Cutting a C₁₄H₁₄ hydrocarbon with one hexagon into fragments: lower bounds in the Hubbard model

The molecule is C₁₄H₁₄, with the SMILES C=CC(=C)c1cc(C=C)ccc1C=C. Its 14 carbons, numbered in that order, have one π orbital each, and the 14 bonds are 1–2–3–4, 5–6–7–8–9, 10–11–12–13–14, 3–5, 5–12 and 7–10. The Hamiltonian is H = −t Σ hᵢⱼ + U Σ nᵢ↑nᵢ↓, where hᵢⱼ = Σσ (c†ᵢσ cⱼσ + h.c.) hops along a bond. Here t = 1 and U = 8, so energies are in units of t.

We bound E₀, the lowest energy of this finite lattice model with 14 π electrons, using interacting pieces of at most six atoms.

Bounds are rounded outwards (lower ones down, upper ones up). Gaps and percentages come from the printed numbers.

From above, the best determinant found, which breaks spin symmetry with |n↑ − n↓| up to 0.97, gives −3.431 and a matrix-product state of bond dimension 200 gives E₀ ≤ −4.618, with a hopping energy of −8.79. For a lower bound, put xᵢ = nᵢ − 1 and qᵢ = xᵢ²/2. Since Σxᵢ = 0, the on-site terms equal 8Σqᵢ. If H is cut into pieces, E₀ is at least the sum of their lowest eigenvalues, each taken over all electron numbers N and spins S (Anderson's bound).

Start with the bonds. Each term is shared equally among those of the 14 pieces that contain it. Like pieces share a row.

piece | how many | N, S | energy ≥
−h₁₂ + 8q₁ + 4q₂ | 3 | 2, 0 | −0.60556
−h₂₃ + 4q₂ + (8/3)q₃ | 7 | 2, 0 | −0.93675
−h₃₄ + (8/3)q₃ + 8q₄ | 1 | 2, 0 | −0.66667
−h₃₅ + (8/3)(q₃ + q₅) | 2 | 2, 0 | −1.07037
−h₁₀,₁₁ + 4(q₁₀ + q₁₁) | 1 | 2, 0 | −0.82843

So E₀ ≥ −3×0.60556 − 7×0.93675 − 0.66667 − 2×1.07037 − 0.82843 = −12.00977. The pieces' ground states disagree: ⟨q₃⟩ is 0.050 in {3, 4} but 0.111 in {3, 5} (the trial state has 0.047). Moving a little of a term to the piece where it contributes the higher energy raises the sum.

The next table tunes the shares, then adds a free-electron piece that spans the whole graph (its minimum is −Σ|one-electron levels|), and then lets overlapping pieces trade terms Sᵢ·Sⱼ, xᵢxⱼ and longer hops that cancel in the sum. A piece that lies inside a larger one is dropped. A linking piece is a bond that those rings miss, with its neighbours if that makes at most six.

pieces | how many | atoms in each | equal | tuned | free piece | trades | gap/hopping energy | seconds
bonds | 14 | 2 | −12.010 | −11.599 | −10.906 | −10.906 | 72% | 2.8
stars (an atom and its neighbours) | 10 | 3–4 | −6.783 | −5.375 | −5.375 | −5.310 | 7.9% | 3.6
connected triples | 18 | 3 | −7.686 | −6.270 | −6.270 | −6.196 | 18% | 7.2
hexagons with linking pieces | 5 | 5–6 | −5.878 | −5.002 | −5.002 | −4.888 | 3.1% | 20
connected sets of four | 27 | 4 | −7.377 | −5.301 | −5.301 | −5.117 | 5.7% | 35
bonds with all their neighbours | 10 | 4–6 | −6.568 | −5.028 | −5.028 | −4.926 | 3.5% | 34

For the hexagons with linking pieces, the three steps remove 70%, 0% and 9% of the equal shares' gap.

Here is a whole certificate on the hexagons with linking pieces, with the shares from the column “tuned” rounded. A piece's slack is its mean in the trial state less its bound.

piece | copies | N, S | energy ≥ | slack
−h₁₂ − 0.8h₂₃ − 0.5h₃₄ − 0.3h₃₅ + 8(q₁ + q₂) + 3.7q₃ + 3.8q₄ | 1 | 5, 1/2 | −0.956 | 0.017
−0.2h₂₃ − 0.5(h₃₄ + h₅,₁₂) − 0.7h₃₅ − 0.6h₅₆ + 4.3q₃ + 4.2q₄ + 7.9q₅ + q₆ + 0.2q₁₂ | 1 | 6, 0 | −0.833 | 0.114
−0.4h₅₆ − 0.6(h₆₇ + h₇,₁₀) − h₁₀,₁₁ − 0.5h₁₁,₁₂ + 0.2q₅ + 6.3q₆ + 1.9q₇ + 8.1q₁₀ + 7.1q₁₁ + 0.3q₁₂ | 1 | 6, 0 | −1.144 | 0.117
−0.5(h₅,₁₂ + h₁₁,₁₂) − (h₁₂,₁₃ + h₁₃,₁₄) − 0.1q₅ + 0.9q₁₁ + 7.5q₁₂ + 8(q₁₃ + q₁₄) | 1 | 5, 1/2 | −1.074 | 0.087
−0.4(h₆₇ + h₇,₁₀) − (h₇₈ + h₈₉) + 0.7q₆ + 6.1q₇ + 8(q₈ + q₉) − 0.1q₁₀ | 1 | 5, 1/2 | −1.020 | 0.074

So E₀ ≥ −0.956 − 0.833 − 1.144 − 1.074 − 1.020 = −5.027. The slacks add up to 0.409, which is this certificate's gap, and 29% of that lies in the piece on {5, 6, 7, 10, 11, 12}. The best entry in the table of all the cuts gives −4.888 ≤ E₀ ≤ −4.618.